The transverse-field Ising model on a polyhedron of 12 triangles and 4 hexagons, at Γ = 1

With Pauli matrices on 16 sites, H = C − Γ Σ Xᵢ and C = Σ J ZᵢZⱼ over 30 bonds:
J = 2 on 1–2, 2–11, 6–7, 7–14, 10–11, 14–16
J = 1 on 1–3, 1–4, 5–6, 6–8, 9–10, 10–12, 13–16, 15–16
J = −1 on 2–3, 2–4, 3–4, 3–15, 4–5, 5–7, 5–8, 7–8, 8–9, 9–11, 9–12, 11–12, 12–13, 13–14, 13–15, 14–15
Bound the lowest energy E₀.

Bounds are rounded outwards (lower ones down, upper ones up), and the values g(b) are rounded down before they are summed. Errors come from the printed bounds.

C is least, −32, in 4 configurations, such as {2,3,4,6,10,13,14,15} down, which frustrates 4–5, 12–13. So −32 − 16×1 = −48 ≤ E₀ ≤ −32. Give each site half of its bonds' energy, of size at most ½Σ|J|. Xᵢ anticommutes with that, so E₀ ≥ −12×√(1² + 2²) − 4×√(1² + 3²) ≥ −39.482. That ignores frustration. Sharing out only 0.85C, and bounding the rest by C's minimum, E₀ ≥ −0.15×32 − 12×√(1² + 1.7²) − 4×√(1² + 2.55²) ≥ −39.424.

No off-diagonal element is positive, so E₀ ≥ min Hψ/ψ over configurations, for any ψ > 0 (Barta). Take ψ = r^(C/2) with r = 0.706. If flipping site i raises C by 2bᵢ, then Hψ/ψ = Σ g(bᵢ) with g(b) = −b/2 − 0.706ᵇ, which is at least −3.124 at b = 6, −2.249 at 4, −1.499 at 2, −1 at 0, −1.007 at −2, −2.026 at −4, −5.076 at −6. The worst configuration at each value of C:
C | configurations | down spins of the worst | Hψ/ψ
−32 | 4 | {2,3,4,6,10,13,14,15} | 4g(6) + 8g(4) + 4g(2) ≥ −36.484
−28 | 26 | {1,6,9,11,12,13,14} | 3g(6) + 8g(4) + 4g(2) + g(−2) ≥ −34.367
−24 | 144 | {2,3,4,5,7,8,10} | 3g(6) + 6g(4) + 5g(2) + g(0) + g(−4) ≥ −33.387
−20 | 466 | {2,3,4,6,10,13,15} | 2g(6) + 6g(4) + 5g(2) + 2g(0) + g(−6) ≥ −34.313
−16 | 1376 | {1,6,7,9,11,12,13,14} | 2g(6) + 5g(4) + 4g(2) + 3g(0) + g(−2) + g(−6) ≥ −32.572
−12 | 3420 | {2,3,4,5,8,10,13,15} | 2g(6) + 4g(4) + 4g(2) + 4g(0) + 2g(−6) ≥ −35.392
−8 | 6928 | {1,2,6,10,11,13,14} | g(6) + 4g(4) + 4g(2) + 4g(0) + g(−2) + 2g(−6) ≥ −33.275
−4 | 11,188 | {3,4,5,7,8,9,12} | g(6) + 3g(4) + 3g(2) + 6g(0) + g(−4) + 2g(−6) ≥ −32.546
0 | 14,580 | {1,2,6,10,11,13,15} | 3g(4) + 3g(2) + 7g(0) + 3g(−6) ≥ −33.472
4 | 14,530 | {3,4,5,8,9,12,13,15} | 8g(2) + 4g(0) + 4g(−6) ≥ −36.296
8 | 9344 | {3,4,5,8,9,12,13} | 5g(2) + 5g(0) + 2g(−2) + g(−4) + 3g(−6) ≥ −31.763
12 | 3130 | {1,2,5,8,10,11,13,15} | 12g(0) + 4g(−6) ≥ −32.304
16 | 392 | {1,2,3,5,8,10,11,13} | 6g(0) + 6g(−2) + 2g(−4) + 2g(−6) ≥ −26.246
20 | 8 | {3,5,9,13} | 12g(−2) + 4g(−4) ≥ −20.188
So Barta's bound is E₀ ≥ −36.484.

The eigenvector certifies −34.31407 ≤ E₀ ≤ −34.31406. It has mean X ≈ 0.29, and weight ≈ 0.68 on the 4 minima of C. Optimized Barta and Rayleigh bounds, with sizes counted after symmetry, and errors from that upper end relative to the 2.31406 that it gains below −32:
  log ψ ∝ C (1 parameter, 0.1 s): −36.463 (93%) and −33.355 (41%)
  a weight per bond (6 parameters, 0.1 s): −34.924 (26%) and −33.962 (15%)
  + ZᵢZⱼ at distance 2 (11 parameters, 0.3 s): −34.733 (18%) and −34.121 (8.3%)
  + all ZᵢZⱼ (21 parameters, 0.3 s): −34.589 (12%) and −34.216 (4.2%)
  + any function of each bᵢ (27 parameters, 0.9 s): −34.386 (3.1%) and −34.285 (1.3%)
Minimizing ⟨H⟩ subject only to ⟨O†O⟩ ≥ 0 needs no enumeration. It gives −35.450 (49%; 66 moments) with O spanned by 1 and single Paulis, −35.450 (49%; 177 moments, 0.1 s) with bond ZZ too and −34.928 (27%; 1392 moments, 3 s) with all bond strings.

The two simple lower bounds at other fields, each retuned, with wC shared out among the sites and the rest bounded by C's minimum:
Γ | w | anticommutation ≥ | r | Barta ≥ | E₀ ≤
0.25 | 0.2 | −33.87 | 0.554 | −32.53 | −32.14
3 | 1 | −60.24 | 0.8481 | −57.52 | −53.48
10 | 1 | −164.14 | 0.9499 | −162.64 | −161.30